Pairing of 19 active spin-½ atoms in shells of a circular trap: quasi-spin bounds

Above three frozen levels, the model keeps four levels at ε = 0, 1, 2, 3 (in model units), with room for 4, 5, 6, 7 time-reversed pairs. Of the 19 spin-½ atoms, one in level 4 stays unpaired (seniority 1), and its fixed energy 3 is left out. With p_j pairs in level j, and S₊ = Σ S_j₊ creating a pair in any state,
H = 2 p₂ + 4 p₃ + 6 p₄ − G S₊S₋, G = 0.8.
Bound the lowest energy E in this sector.

Bounds are rounded outwards (lower ones down, upper ones up), and the terms that go into them to the safe side. Gaps come from the printed numbers, unless stated otherwise.

Blocking leaves Ω = 4, 5, 6, 6 places for 9 pairs. The levels are quasi-spins 2, 5/2, 3, 3, with S_j₊S_j₋ = p_j(Ω_j − p_j + 1). The Fermi sea p = (4, 5, 0, 0) gives E ≤ 10 − 0.8·(4·1 + 5·1) = 2.8. The total quasi-spin is ≤ 21/2, so its Casimir gives S₊S₋ ≤ 9·13 = 117 and E ≥ 10 − 0.8·117 = −83.6. The state φ that attains 117 fills each level to 3/7, and has energy (3/7)·70 − 93.6 ≤ −63.6.

Pair vibrations (RPA). Close the lowest two levels, with nine pairs and energy 10. Let b = S_j₋/√Ω_j above and S_j₊/√Ω_j below. Then b†b is at most the number of excitations and [b, b†] ≤ 1, so Bogoliubov's sum of squares for true bosons, if stable, still bounds H from below. Give the bosons the coupling 0.069, and bound the other 0.731 of G by the Casimir. The modes solve
4/z + 5/(z − 2) + 6/(4 − z) + 6/(6 − z) = 1/0.069.
At z = 2.82 the left side is at most 1.419 + 6.098 + 5.085 + 1.887 < 1/0.069, so this chemical potential is stable, and the roots below that are ≤ 0.28 and 2.82. Their shifts from the closed levels give the zero-point energy, so E ≥ 10 − (0.28 − 0) − (2.82 − 2) − 0.731·117 ≥ −76.7.

Schur complement. The state φ draws 9 of 21 places without replacement, so its energy variance is (9·12/20)·[332/21 − (70/21)²] ≤ 25.38. Orthogonal to φ the quasi-spin is ≤ 19/2, so S₊S₋ ≤ 8·12 and H ≥ 10 − 0.8·96 = −66.8. The lower root of (−63.6 − E)(−66.8 − E) = 25.38 gives E ≥ −70.5.

Two-level pieces. Write H as a sum of three pieces, each with one step of the spectrum and a share of G, so that E is at least the sum of their minima. With q pairs above level k, a piece is tridiagonal in q, for two quasi-spins that Perron–Frobenius makes maximal.
k | piece | quasi-spins | q | lowest ≥
1 | 2 q − 0.24 S₊S₋ | 2, 17/2 | 5 to 9 | −14.184
2 | 2 q − 0.296 S₊S₋ | 9/2, 6 | 0 to 9 | −25.203
3 | 2 q − 0.264 S₊S₋ | 15/2, 3 | 0 to 6 | −26.516
Piece 1 has diagonal (−6.56, −6.72, −5.92, −4.16, −1.44) and off-diagonal −0.24·(√288, √462, √480, 18). Shifted by 14.184, its pivots are 7.62, 5.29, 3.23, 1.47, 0.039 > 0.
Piece 3 has diagonal (−16.632, −16.48, −15.272, −13.008, −9.688, −5.312, 0.12) and off-diagonal −0.264·(√378, √640, √756, √720, √550, √288). Shifted by 26.516, its pivots are 9.88, 7.37, 5.19, 3.36, 1.89, 0.956, 5.6 > 0.
Summing all three, E ≥ −65.91.

Barta. No off-diagonal element of H is positive, so E is at least the least local energy Hψ/ψ of any ψ > 0. With the amplitude Π x_j^p_j on each placement of the 9 pairs, Hψ/ψ = Σ 2ε_j p_j − G[9 + (Σ p_j/x_j)(Σ (Ω_j − p_j) x_j)]. For x = 1, 0.8936, 0.7854, 0.7058, the five lowest of the 145 fillings p and the highest are
(0, 0, 3, 6): 48 − 0.8·(9 + 12.32071·10.8242) ≥ −65.89
(0, 0, 6, 3): 42 − 0.8·(9 + 11.89·10.5854) ≥ −65.89
(4, 0, 5, 0): 20 − 0.8·(9 + 10.3662·9.4882) ≥ −65.89
(4, 5, 0, 0): 10 − 0.8·(9 + 9.596·8.9472) ≥ −65.89
(0, 0, 4, 5): 46 − 0.8·(9 + 12.178·10.7446) ≥ −65.88
(0, 5, 0, 4): 34 − 0.8·(9 + 11.2627·10.124) ≥ −64.42
So E ≥ −65.89.

The projected BCS state (S₁₊ + 0.89 S₂₊ + 0.79 S₃₊ + 0.7 S₄₊)⁹|blocked⟩/9! has a squared norm of about 10141, the t⁹ coefficient of (1 + t)⁴ (1 + 0.7921 t)⁵ (1 + 0.6241 t)⁶ (1 + 0.49 t)⁶. It has ⟨p⟩ ≈ 2.12, 2.35, 2.45, 2.09 and, from unrounded values, Σ 2ε_j⟨p_j⟩ ≤ 26.9992 and ⟨S₊S₋⟩ ≥ 115.1368, so E ≤ 26.9992 − 0.8·115.1368 ≤ −65.110. Barta's least and greatest local energies Hψ/ψ for a converged ψ > 0 (145 components, 20 ms) give −65.112 ≤ E ≤ −65.111, with ⟨p⟩ ≈ 2.13, 2.34, 2.44, 2.09. That upper bound is a gain of 67.911 on the sea, of which this projected state misses 0.0015%.

The column G = 0.8 gives the gap from each lower bound above to −65.111, as a share of that gain. The other two use their own gains, and retuned, unrounded bounds.
method | G = 0.2 | G = 0.8 | G = 3.2 | time
Casimir | 192% | 27% | 6.0% | <1 ms
bosons | 98% | 17% | 3.9% | 60 ms
Schur | 155% | 7.9% | 0.047% | <1 ms
two-level pieces | 32% | 1.2% | 0.061% | 20 ms
Barta | 27% | 1.1% | 0.061% | 50 ms